Raising a 2-RDM bound without knowing the answer: one C–C π bond and two C–N π bonds of ethylene beside hydrogen cyanide, 2.20 Å apart

Ethylene beside hydrogen cyanide, stacked in parallel 2.20 Å apart (atoms 1 to 6 are the first one's). Its heavy atoms lie in the xy plane. Bond lengths in Å: C1–C2 1.32; C7–N 1.14. We keep 6 electrons in 6 localized RHF/cc-pVDZ orbitals, and freeze the other 24. Filled in the mean field: 1 = πz(C7–N), 2 = π(C7–N), 3 = π(C1–C2). Empty: 4 = π*(C1–C2), 5 = πz*(C7–N), 6 = π*(C7–N).

H = Σ h_pq E_pq + ½ Σ (pq|rs)(E_pq E_rs − δ_qr E_ps), where E_pq = a_p†a_q + b_p†b_q, and a and b annihilate up and down electrons. Our bounds are for this finite model, defined by these rounded integrals, with h_pq = h_qp, (pq|rs) = (qp|rs) = (rs|pq) and all others zero. Repulsion integrals under 2 were replaced by their mean field. All energies are in millihartree.
h11 = −2431, h22 = −2473, h33 = −1751, h44 = −1435, h55 = −2036, h66 = −2033, h15 = 112, h23 = 111, h24 = 16, h26 = 91, h34 = 4, h36 = 50, h46 = 69
(11|11) = 528, (11|22) = 495, (11|33) = 223, (11|44) = 223, (11|55) = 529, (11|66) = 490, (22|22) = 554, (22|33) = 235, (22|44) = 235, (22|55) = 501, (22|66) = 537, (33|33) = 464, (33|44) = 469, (33|55) = 222, (33|66) = 235, (44|44) = 511, (44|55) = 223, (44|66) = 234, (55|55) = 561, (55|66) = 516, (66|66) = 562
(12|12) = 22, (15|15) = 152, (16|16) = 15, (23|23) = 4, (24|24) = 2, (25|25) = 16, (26|26) = 154, (34|34) = 136, (36|36) = 4, (46|46) = 2, (56|56) = 22
(11|15) = −32, (11|23) = −3, (11|24) = −8, (11|26) = −27, (11|34) = −3, (11|36) = −17, (11|46) = 4, (22|15) = −44, (22|23) = −2, (22|24) = −9, (22|26) = −48, (22|34) = −6, (22|36) = −19, (22|46) = 5, (33|15) = 3, (33|23) = −5, (33|24) = 6, (33|26) = 5, (33|34) = 15, (33|36) = 14, (33|46) = 7, (44|15) = −4, (44|23) = −4, (44|24) = 7, (44|26) = −3, (44|34) = −19, (44|36) = 16, (44|46) = 6, (55|15) = −30, (55|23) = −3, (55|24) = −9, (55|26) = −26, (55|36) = −19, (55|46) = 5, (66|15) = −10, (66|23) = −4, (66|24) = −10, (66|26) = −7, (66|34) = 3, (66|36) = −21, (66|46) = 4
(12|25) = −4, (12|56) = 19, (15|23) = −7, (15|24) = 2, (15|26) = 123, (15|34) = 16, (15|46) = −4, (16|25) = 15, (23|26) = −9, (23|34) = 2, (24|26) = 2, (24|34) = 2, (24|36) = 2, (25|56) = −2, (26|34) = 20, (26|46) = −5, (34|36) = 2, (34|46) = 10

We want a good lower bound on the energy E of the lowest singlet, and will compare with a trial state only at the end. The variational 2-RDM (two-electron reduced density matrix) lower bound, or bootstrap, is a semidefinite program. Its unknowns are the one- and two-body moments (expectation values), and it minimizes ⟨H⟩ under conditions that the true state meets. The moments that it finds, the minimizer, need not be those of any state. They can be taken real, and averaged over spin rotations and the changes of orbitals' signs that leave H unchanged. We start with the sum rules ⟨N⟩ = 6, ⟨E_pq N⟩ = 6⟨E_pq⟩ and ⟨S²⟩ = 0, and with ⟨O†O⟩ ≥ 0 for every O that removes two electrons (the P condition), adds two (Q) or moves one (G). At each step we try further conditions, going on to larger ones, up to a limit, if none gains much. We shortlist them by their results, and from that list keep the cheapest that gains at least three quarters as much as the best.

For orbital 1, say, α1 = a1†a1, β1 = b1†b1, α1′ = 1 − α1, n1 = E11, m1 = 2 − n1, S1 is its spin, and z1, s1 and d1 project on zero, single and double occupation. Numbers are computed in floating point unless they are called proved. Proved bounds are rounded outwards. Unproved energies and gains can be off by 1 in their last digit, as we round them so that they add up. Working uses the printed numbers, an expectation value given without working uses the unrounded moments, and a 0 may be a small number rounded.

Step 1. P, Q and G give −8114.573. We show a few of the moments, rounded, in units of 10⁻⁴.
moment | meaning | minimizer
m3 | holes in π(C1–C2) | 884
n4 | electrons in π*(C1–C2) | 882
m2 | holes in π(C7–N) | 772
m3n4 | holes in π(C1–C2) times electrons in π*(C1–C2) | 1696
m2n6 | holes in π(C7–N) times electrons in π*(C7–N) | 1222
m1n5 | holes in πz(C7–N) times electrons in πz*(C7–N) | 1088
S2·S6 | spin correlation of π(C7–N) and π*(C7–N) | −165
S1·S5 | spin correlation of πz(C7–N) and πz*(C7–N) | −164
S5·S6 | spin correlation of πz*(C7–N) and π*(C7–N) | −88
E43² | a pair from π(C1–C2) to π*(C1–C2) | −3937
E51E62 | electrons from πz(C7–N) to πz*(C7–N) and from π(C7–N) to π*(C7–N) | −3125
E62² | a pair from π(C7–N) to π*(C7–N) | −2899

Erdahl's T1 condition is ⟨O†O + OO†⟩ ≥ 0 for any sum O of products of three annihilators. The three-body terms cancel. T2 is like T1, but for products of a creator followed by two annihilators. The negative eigenvalues of the whole T1 matrix, over spin orbitals, add up to −1114 in those units, with most weight on products of the orbitals 234 (11%), 134 (9%), 256 (9%) and 156 (8%). Those of T2 add up to −4165, led by 1†26 (4%), 2†15 (3%), 5†34 (3%) and 6†34 (3%).

To find the numbered tests, we scan thousands of simple inequalities at the minimizer, and pick a few that it breaks, favouring short ones with a large estimated gain.

(1) An odd number of electrons in πz(C7–N), πz*(C7–N) and π*(C7–N) leaves a net spin. With Y = m1 − n5 − n6 + 1 and T = S1 + S5 + S6, Y + 2Tz is odd, so its square is at least 1, and averaging over rotations gives 3Y² + 4T² ≥ 3.
⟨Y²⟩ = ⟨1 + 3 m1 − n5 − n6 + 2 z1 + 2 d5 + 2 d6 − 2 m1n5 − 2 m1n6 + 2 n5n6⟩ = 10000 + 3(671) − 674 − 771 + 2(212) + 2(207) + 2(236) − 2(1088) − 2(332) + 2(315) = 9668
⟨T²⟩ = ⟨¾ s1 + ¾ s5 + ¾ s6 + 2 S1·S5 + 2 S1·S6 + 2 S5·S6⟩ = ¾(247) + ¾(259) + ¾(299) + 2(−164) + 2(58) + 2(−88) ≈ 216
⟨3Y² + 4T² − 3⟩ = 3(9668) + 4(216) − 30000 = −132, which is impossible.

(2) This tests the amplitude for moving an electron from π*(C1–C2) to π*(C7–N) with the T1 operators u = a1a5a6, v = a1a4a5 and w = a2a4a6, writing (u,v) for ⟨u†v + vu†⟩.
(u,u) = ⟨α1α5α6 + α1′α5′α6′⟩ = ⟨½ m1 − ¼ m1n5 − ¼ m1n6 + ¼ n5n6 + ⅓ S1·S5 + ⅓ S1·S6 + ⅓ S5·S6⟩ = ½(671) − ¼(1088) − ¼(332) + ¼(315) + ⅓(−164) + ⅓(58) + ⅓(−88) ≈ −5.4, which is already impossible
(v,v) = ⟨α1α4α5 + α1′α4′α5′⟩ = ⟨½ m1 − ¼ m1n4 − ¼ m1n5 + ¼ n4n5 + ⅓ S1·S4 + ⅓ S1·S5 + ⅓ S4·S5⟩ = ½(671) − ¼(110) − ¼(1088) + ¼(91) + ⅓(−1) + ⅓(−164) + ⅓(4) ≈ 5.1
(w,w) = ⟨α2α4α6 + α2′α4′α6′⟩ = ⟨½ m2 − ¼ m2n4 − ¼ m2n6 + ¼ n4n6 + ⅓ S2·S4 + ⅓ S2·S6 + ⅓ S4·S6⟩ = ½(772) − ¼(108) − ¼(1222) + ¼(101) + ⅓(−12) + ⅓(−165) + ⅓(−15) = 14.75
(u,v) = ⟨a6†a4α1′ − a6†a4α5⟩ = ⟨⅙ E64m1 − ⅙ E64n5 + ⅙ E61E14 + ⅙ E54E65⟩ = ⅙(−9) − ⅙(30) + ⅙(−23) + ⅙(−55) = −19.5
(u,w) = ⟨a1†a5†a4a2⟩ = ⟨⅙ E12E54 − ⅙ E52E14⟩ = ⅙(−27) − ⅙(17) ≈ −7.3
(v,w) = ⟨a2†a6†a5a1⟩ = ⟨⅙ E21E65 − ⅙ E61E25⟩ = ⅙(−101) − ⅙(−48) ≈ −8.8
For O = 4u + 3v + 2w, (O,O) = 16(−5.4) + 9(5.1) + 4(14.75) + 24(−19.5) + 16(−7.3) + 12(−8.8) ≈ −672, which is impossible.

T2′ extends T2 by letting each of its two squares add its own single annihilators, on any of the same orbitals, to O. Braces limit O to some orbitals. Three sets in braces give the orbitals for each of O's three factors. Doublet or quartet limits O to that spin. We can ask that a few orbitals have a positive reduced density matrix, with only the electron numbers and spins that the other orbitals can complete. Its higher moments are new unknowns, shared with any other condition on those orbitals.
A condition's cost is its number of Lagrange multipliers: one for an equation or inequality, and r(r + 1)/2 for each spin block with r rows, which makes 2034 for P, Q and G. Its least eigenvalue is that of its matrix at the current minimizer, in the moments' units, with a row for each distinct product of operators. Its gain is the rise in the bound when we add it and solve again. A density matrix has a row for each allowed state. Higher moments are chosen to make the least eigenvalue as large as possible, even where kept conditions share them.
To search for good orbitals for a type of condition, we estimate the gains of many choices, solve with up to three of the most promising, and list the best. Other candidates may just take the orbitals of a numbered test. In all we solve with 23 conditions, and list 11.
condition | cost | least eigenvalue | gain
(2) with any coefficients | 6 | −23 | 0.213
quartet T1 on {2,3,4,6} | 10 | −21 | 0.205
(1) for every choice of orbitals | 20 | – | 0.013
T1 on {1,5,6} | 37 | −8.1 | 0.040
T2′ on {1,2} | 81 | 58 | 0.000
density matrix of {1,5,6} | 105 | −0.68 | 0.072
density matrix of {2,3,6} | 105 | −1.4 | 0.147
quartet T2 on {1,2,4,5,6}†{1,6}{5,6} | 120 | −17 | 0.182
T1 on {1,2}{4,5}{4,6} | 126 | −23 | 0.220
T1 on {2,3,4,6} | 220 | −29 | 0.478
T2 on {2,3,4,5,6}†{5}{1,6} | 265 | −35 | 0.374
We keep T1 on {2,3,4,6}, and the bound rises to −8114.095.

Step 2. From here on we mostly pick moments that have changed a lot, or that a test below depends on.
moment | meaning | last minimizer | minimizer
m2 | holes in π(C7–N) | 772 | 756
z1 | πz(C7–N) empty | 212 | 208
m2m3 | holes in π(C7–N) times holes in π(C1–C2) | 59 | 136
m3n6 | holes in π(C1–C2) times electrons in π*(C7–N) | 106 | 163
E32E64 | electrons from π(C7–N) to π(C1–C2) and from π*(C1–C2) to π*(C7–N) | 197 | 135

The negative eigenvalues of T1 add up to −577, led by 256 (11%), 134 (9%), 125 (8%) and 126 (8%). Those of T2 add up to −2416, led by 1†26 (5%), 2†15 (4%), 6†15 (4%) and 5†26 (4%).

(3) This tests the amplitude for moving two electrons from πz(C7–N) and πz*(C7–N) to π(C7–N) and π*(C7–N) with the T2′ operators u = E61a5, v = n5a2 and w = m1a2.
(u,u) = ⟨n5 − ½ m1n5 + ½ m1n6 − ½ n5n6 − 2 S1·S6⟩ = 675 − ½(1089) + ½(330) − ½(334) − 2(59) = 10.5
(v,v) = ⟨n5 + 2 d5⟩ = 675 + 2(208) = 1091
(w,w) = ⟨m1 + 2 z1⟩ = 672 + 2(208) = 1088
(u,v) = ⟨−½ E61E25⟩ = −½(−46) = 23
(u,w) = ⟨½ E61E25⟩ = ½(−46) = −23
(v,w) = ⟨m1n5⟩ = 1089
For O = u − v + w, (O,O) = 10.5 + 1091 + 1088 − 2(23) + 2(−23) − 2(1089) = −80.5, which is impossible.

(4) This tests the amplitude for moving two electrons from πz(C7–N) and πz*(C7–N) to π(C7–N) and π*(C7–N) with the T1 operators u = a1a5b5, v = b2a5a6 and w = a2b5a6.
(u,u) = ⟨α1α5β5 + α1′α5′β5′⟩ = ⟨½ m1 + d5 − ½ m1n5⟩ = 0
(v,v) = ⟨β2α5α6 + β2′α5′α6′⟩ = ⟨½ m2 − ¼ m2n5 − ¼ m2n6 + ¼ n5n6 − ⅓ S2·S5 − ⅓ S2·S6 + ⅓ S5·S6⟩ = 80
(w,w) = ⟨α2β5α6 + α2′β5′α6′⟩ = ⟨½ m2 − ¼ m2n5 − ¼ m2n6 + ¼ n5n6 − ⅓ S2·S5 + ⅓ S2·S6 − ⅓ S5·S6⟩ = 28
(u,v) = ⟨−a6†b2†b5a1⟩ = ⟨−⅙ E21E65 − ⅓ E61E25⟩ = 32
(u,w) = ⟨−a2†a6†a5a1⟩ = ⟨−⅙ E21E65 + ⅙ E61E25⟩ = 9
(v,w) = ⟨−a2†b5†b2a5⟩ = ⟨⅔ S2·S5⟩ = 40
For O = 5u − 2v + w, (O,O) = 25(0) + 4(80) + 28 − 20(32) + 10(9) − 4(40) = −362, which is impossible.

We solve with 16 conditions, and list 10.
condition | cost | least eigenvalue | gain
(3) alone | 1 | – | 0.098
(4) alone | 1 | – | 0.049
(3) with any coefficients | 6 | −28 | 0.114
T1 on {5}{1,2}{5,6} | 24 | −13 | 0.141
density matrix of {1,2,5} | 105 | −0.69 | 0.159
quartet T1 | 210 | −9.6 | 0.069
T1 on {1,2,5,6} | 220 | −21 | 0.394
T2 on {2,3,4,5,6}†{5}{1,6} | 265 | −15 | 0.228
T2′ on {1,2,5} | 606 | −10 | 0.128
quartet T2 on {1,2,3,4,5,6}†{1,5,6}{2,5,6} | 666 | −25 | 0.528
We keep quartet T2 on {1,2,3,4,5,6}†{1,5,6}{2,5,6}, and the bound rises to −8113.567.

Step 3.
moment | meaning | last minimizer | minimizer
n5 | electrons in πz*(C7–N) | 675 | 664
m2n6 | holes in π(C7–N) times electrons in π*(C7–N) | 1204 | 1143
S2·S6 | spin correlation of π(C7–N) and π*(C7–N) | −166 | −177
E61E25 | electrons from πz(C7–N) to π*(C7–N) and from πz*(C7–N) to π(C7–N) | −46 | −23
E62E15 | electrons from π(C7–N) to π*(C7–N) and from πz*(C7–N) to πz(C7–N) | 867 | 847

The negative eigenvalues of T1 add up to −250, led by 134 (17%), 256 (16%), 156 (8%) and 234 (7%). Those of T2 add up to −888, led by 1†26 (5%), 5†34 (5%), 6†26 (4%) and 5†15 (4%).

(5) This tests the amplitude for moving two electrons from πz(C7–N) and πz*(C7–N) to π(C7–N) and π*(C7–N) with the T1 operators u = a1a3a5, v = a1a2a5 and w = a2a3a6.
(u,u) = ⟨α1α3α5 + α1′α3′α5′⟩ = ⟨½ n5 + ¼ m1m3 − ¼ m1n5 − ¼ m3n5 + ⅓ S1·S3 + ⅓ S1·S5 + ⅓ S3·S5⟩ = 13
(v,v) = ⟨α1α2α5 + α1′α2′α5′⟩ = ⟨½ n5 + ¼ m1m2 − ¼ m1n5 − ¼ m2n5 + ⅓ S1·S2 + ⅓ S1·S5 + ⅓ S2·S5⟩ = 3
(w,w) = ⟨α2α3α6 + α2′α3′α6′⟩ = ⟨½ n6 + ¼ m2m3 − ¼ m2n6 − ¼ m3n6 + ⅓ S2·S3 + ⅓ S2·S6 + ⅓ S3·S6⟩ = 10
(u,v) = ⟨−a3†a2α1′ + a3†a2α5⟩ = ⟨−⅙ E32m1 + ⅙ E32n5 − ⅙ E31E12 − ⅙ E52E35⟩ = −6
(u,w) = ⟨a2†a6†a5a1⟩ = ⟨⅙ E21E65 − ⅙ E61E25⟩ = −12
(v,w) = ⟨−a3†a6†a5a1⟩ = ⟨−⅙ E31E65 + ⅙ E61E35⟩ = 1
For O = 4u + 3v + 3w, (O,O) = 16(13) + 9(3) + 9(10) + 24(−6) + 24(−12) + 18(1) = −89, which is impossible.

We solve with 14 conditions, and list 8.
condition | cost | least eigenvalue | gain
(5) with any coefficients | 6 | −2.5 | 0.019
T2′ on {1,2} | 81 | 61 | 0.000
T1 on {1,2}{2,3}{5,6} | 126 | −2.5 | 0.019
quartet T1 | 210 | −7.9 | 0.039
T1 on {1,2,5,6} | 220 | −1.2 | 0.007
quartet T2 on {2,3,4,6} | 300 | −1.6 | 0.009
density matrix of {1,2,5,6} | 860 | −0.38 | 0.874
T1 on {1,2,3,5,6} | 875 | −5.4 | 0.078
The last addition has cut the gain of T1 on {1,2,5,6} from 0.394 to 0.007. We keep the density matrix of {1,2,5,6}, and the bound rises to −8112.693.

Step 4.
moment | meaning | last minimizer | minimizer
m2m3 | holes in π(C7–N) times holes in π(C1–C2) | 146 | 107
n4n6 | electrons in π*(C1–C2) times electrons in π*(C7–N) | 148 | 108
S2·S6 | spin correlation of π(C7–N) and π*(C7–N) | −177 | −163
E51E43 | electrons from πz(C7–N) to πz*(C7–N) and from π(C1–C2) to π*(C1–C2) | −221 | −504
E62E15 | electrons from π(C7–N) to π*(C7–N) and from πz*(C7–N) to πz(C7–N) | 847 | 786

The negative eigenvalues of T1 add up to −269, led by 134 (15%), 345 (13%), 256 (11%) and 126 (9%). Those of T2 add up to −1047, led by 5†15 (5%), 5†34 (4%), 1†34 (4%) and 4†45 (3%).

We solve with 19 conditions, and list 11.
condition | cost | least eigenvalue | gain
T2′ on {1,2} | 81 | 57 | 0.000
quartet T1 | 210 | −9.3 | 0.033
quartet T2 on {2,3,4,6} | 300 | −2.3 | 0.035
density matrix of {2,3,4,6} | 860 | −0.19 | 0.434
T1 on {2,3,4,5,6} | 875 | −7.4 | 0.028
T1 on {1,2,3,5,6} | 875 | −3.7 | 0.017
density matrices of {1,2,3,5} and {2,3,4,6} | 1720 | −0.19 | 0.462
all of T1 | 2695 | −14 | 0.091
T2′ on {1,2,3,4}†{3,6}{1,2,3,4} | 2891 | −6.5 | 0.028
T2′ on {2,3,4,6} | 2928 | −6.6 | 0.103
T2 on {1,2,3,5,6}†{1,2,5,6}{2,3,5,6} | 7945 | −14 | 0.101
The last addition has raised the gain of quartet T2 on {2,3,4,6} from 0.009 to 0.035. We keep the density matrix of {2,3,4,6}, and the bound rises to −8112.259.

Step 5.
moment | meaning | last minimizer | minimizer
n4 | electrons in π*(C1–C2) | 869 | 861
n6 | electrons in π*(C7–N) | 719 | 697
m3n6 | holes in π(C1–C2) times electrons in π*(C7–N) | 135 | 87
n4n6 | electrons in π*(C1–C2) times electrons in π*(C7–N) | 108 | 65
E62E43 | electrons from π(C7–N) to π*(C7–N) and from π(C1–C2) to π*(C1–C2) | −350 | −494

The negative eigenvalues of T1 add up to −188, led by 134 (17%), 345 (17%), 126 (13%) and 256 (12%). Those of T2 add up to −748, led by 5†15 (6%), 5†34 (5%), 1†34 (4%) and 3†35 (4%).

(6) This tests the amplitude for moving two electrons from π(C1–C2) and π*(C1–C2) to π(C7–N) and π*(C7–N) with the T1 operators u = a1a2a6, v = a1a3a4 and w = a1a4a6.
(u,u) = ⟨α1α2α6 + α1′α2′α6′⟩ = ⟨½ n6 + ¼ m1m2 − ¼ m1n6 − ¼ m2n6 + ⅓ S1·S2 + ⅓ S1·S6 + ⅓ S2·S6⟩ = 12
(v,v) = ⟨α1α3α4 + α1′α3′α4′⟩ = ⟨½ n4 + ¼ m1m3 − ¼ m1n4 − ¼ m3n4 + ⅓ S1·S3 + ⅓ S1·S4 + ⅓ S3·S4⟩ = 11
(w,w) = ⟨α1α4α6 + α1′α4′α6′⟩ = ⟨½ m1 − ¼ m1n4 − ¼ m1n6 + ¼ n4n6 + ⅓ S1·S4 + ⅓ S1·S6 + ⅓ S4·S6⟩ = 252
(u,v) = ⟨a2†a6†a4a3⟩ = ⟨⅙ E23E64 − ⅙ E63E24⟩ = 11
(u,w) = ⟨−a4†a2α1′ + a4†a2α6⟩ = ⟨−⅙ E42m1 + ⅙ E42n6 − ⅙ E41E12 − ⅙ E62E46⟩ = −18
(v,w) = ⟨a6†a3α1′ − a6†a3α4⟩ = ⟨⅙ E63m1 − ⅙ E63n4 + ⅙ E61E13 + ⅙ E43E64⟩ = 19
For O = 10u − 10v + w, (O,O) = 100(12) + 100(11) + 252 − 200(11) + 20(−18) − 20(19) = −388, which is impossible.

We solve with 7 conditions, and list 6.
condition | cost | least eigenvalue | gain
(6) alone | 1 | – | 0.015
quartet T1 | 210 | −9.0 | 0.030
density matrix of {1,2,3,5} | 860 | −0.06 | 0.028
quartet T2 on {1,2,5}†{1,3,4,5,6}{2,3,4,5,6} | 1035 | −8.5 | 0.030
density matrices of {1,2,3,5} and {2,3,4,6} | 1720 | −0.06 | 0.028
all of T1 | 2695 | −11 | 0.039
We keep quartet T1, and the bound rises to −8112.229.

We stop here, as the conditions' gains have become small next to their total so far.

How much is still missing? The bound has risen by 2.344, while the sum of T2's negative eigenvalues, in units of 10⁻⁴, has gone from −4165 to −416. But that sum can't see what T2 itself misses, so a small one doesn't mean a small gap. To know, we need an upper bound.
A configuration lists the number of electrons in each orbital. The upper bound comes from a trial state, here the lowest singlet eigenvector, at −8111.125. Its main configurations, with their weights rounded down, are 222000 89.4%, 220200 3.7%, 112011 2.2%, 202002 1.7%, 022020 1.6%, 002022 0.15%. So the gap was 3.448 and is now 1.104, with 68% of it closed.

These five additions cost 2816. Leaving out each addition in turn would lose 0.000, 0.005, 1.130, 0.431 and 0.030. So T1 on {2,3,4,6} could now be dropped. For comparison, P, Q and G would leave 2.215 with all of T1 at a cost of 2695, or 0.778 with all of T2′ at a cost of 30201.

For the conditions that we kept, the Lagrange multipliers write H as a constant plus terms with nonnegative expectation values (a sum-of-squares certificate, too long to print). Rounding them and the trial state, checking in exact arithmetic and rounding the result outwards proves −8112.230 ≤ E ≤ −8111.125.
Evaluating the certificate in the trial state shows where the remaining gap is, rounded so as to add up: 0.004 in P, 0.001 in Q, 0.541 in G, 0.005 in quartet T2 on {1,2,3,4,5,6}†{1,5,6}{2,5,6}, 0.372 in the density matrix of {1,2,5,6}, 0.172 in the density matrix of {2,3,4,6} and 0.009 in quartet T1. The other condition has under 0.001.